Casimir inequalities for the spin-(3/2, ½, ½, ½) Heisenberg chain of corner-sharing triangular bipyramids

Each cell n ∈ ℤ has spins aₙ, bₙ, cₙ and dₙ of lengths 3/2, ½, ½ and ½ (ħ = 1), and

H = Σₙ [2 (aₙ·bₙ + aₙ·cₙ + aₙ·dₙ + bₙ·aₙ₊₁ + cₙ·aₙ₊₁ + dₙ·aₙ₊₁) + bₙ·cₙ + bₙ·dₙ + cₙ·dₙ].

Bound the ground-state energy per cell, e, in exact rationals by adding angular momenta.

Bounds and percentage ranges are rounded outwards (lower ends down, upper ends up), but a fraction's decimal after ≈ is rounded to the nearest. The gap and percentages come from the printed bounds.

Averaged over n, let x = ⟨aₙ·bₙ + aₙ·cₙ + aₙ·dₙ + bₙ·aₙ₊₁ + cₙ·aₙ₊₁ + dₙ·aₙ₊₁⟩/6 and y = ⟨bₙ·cₙ + bₙ·dₙ + cₙ·dₙ⟩/3, so that e = 12x + 3y. A block here is two groups of spins, with one coupling inside each and one between them. The pairs in a group of total length A add up to [A(A + 1) − Σs(s + 1)]/2, and groups of lengths A ≥ B have a scalar product in [−B(A + 1), AB]. A block's lowest level, averaged over its images under the lattice's symmetries, is a linear inequality on the means, and a linear program combines these.

Single bonds give x ≥ −5/4 and y ≥ −3/4, so e ≥ −15 − 9/4 = −69/4 = −17.25.

Blocks of three spins:
- b₁·(a₁ + a₂) ≥ −½×(3 + 1), so x ≥ −1 (the last optimum had −5/4).
- With b₁ + c₁ of length 0 or 1, 2 a₁·(b₁ + c₁) + 5 b₁·c₁ is at least 0 − 15/4 = −15/4 or −5 + 5/4 = −15/4, so 4x + 5y ≥ −15/4 (was −35/4).
Then e = (48/5)x + (3/5)(4x + 5y) ≥ −48/5 − 9/4 = −237/20 = −11.85. An optimal point is x = −1, y = 1/20.

Blocks of four spins:
- With b₁ + c₁ of length 0 or 1, (a₁ + a₂)·(b₁ + c₁) + 4 b₁·c₁ is at least 0 − 3 = −3 or −4 + 1 = −3, so x + y ≥ −3/4 (was −19/20).
Then e = 9x + 3(x + y) ≥ −9 − 9/4 = −45/4 = −11.25. An optimal point is x = −1, y = 1/4. Such blocks of five or six gain nothing in x and y alone.

All two-group blocks of up to six among seven consecutive spins (ordered a₁, b₁, c₁, d₁, a₂, …), with 7 unknowns, stay at −45/4.

From above, take products of blocks in which two groups at full length are coupled to their least total spin. The projection theorem gives the moments, and a bond between blocks has their product. Periods of 1 and 2 cells were searched.
- Single spins, repeated every cell: point a₁ up and b₁, c₁, d₁ down. Then x = −3/4 and y = 1/4, so e ≤ −33/4 = −8.25.
- Pairs: nothing lower was found.
- Up to four spins, repeated every two cells: couple a₂ + a₃ (spin 3) with b₂ + c₂ (spin 1) to total spin 2, pointing up, so that, for example, ⟨a₂·b₂⟩ = −1, ⟨aᶻ₂⟩ = 4/3 and ⟨bᶻ₂⟩ = −1/3; point b₁, c₁, d₁, d₂ down. Then x = (−8×2/3 − 4×1)/12 = −7/9 and y = (4×1/4 + 2×1/6)/6 = 2/9, so e ≤ −26/3 ≈ −8.6667.

Numerically, locally translation-invariant density matrices on 9 spins certify e ≥ −10.846 (2 s for the best cluster tried), and a matrix-product state of bond dimension 32 certifies e ≤ −10.561 (1 s). The gap between the rational bounds −45/4 and −26/3 is 2.58, about 24% of |e| ≈ 10.561. By the numerical bounds, the rational lower bound's own error is 15 to 27% of that gap.

The matrix-product state has x = −0.9426 and y = 0.2500 (uncertified). Its excess over −45/4, which includes its own error, is the sum of each inequality's slack times its multiplier:

inequality | slack | multiplier | product
x ≥ −1 | 0.0574 | 9 | 0.5166
x + y ≥ −3/4 | 0.0574 | 3 | 0.1722

These products, from the rounded means, add up to 0.6888.

With coupling J on the y bonds, e = 12x + 3Jy. Other blocks then matter too:
- With b₁ + c₁ + d₁ of length ½ or 3/2, 3 (a₁ + a₂)·(b₁ + c₁ + d₁) + 8 (b₁·c₁ + b₁·d₁ + c₁·d₁) is at least −6 − 6 = −12 or −18 + 6 = −12, so 3x + 4y ≥ −2.
- (b₁ + c₁ + d₁)² ≥ 3/4 (spin ½ or more) puts its three pairs' sum at or above (3/4 − 3×3/4)/2, so y ≥ −1/4.

J | optimal x, y | e ≥
0 to 16/3 | −1, 1/4 | −12 + (3/4)J
16/3 to 8 | −1/3, −1/4 | −4 − (3/4)J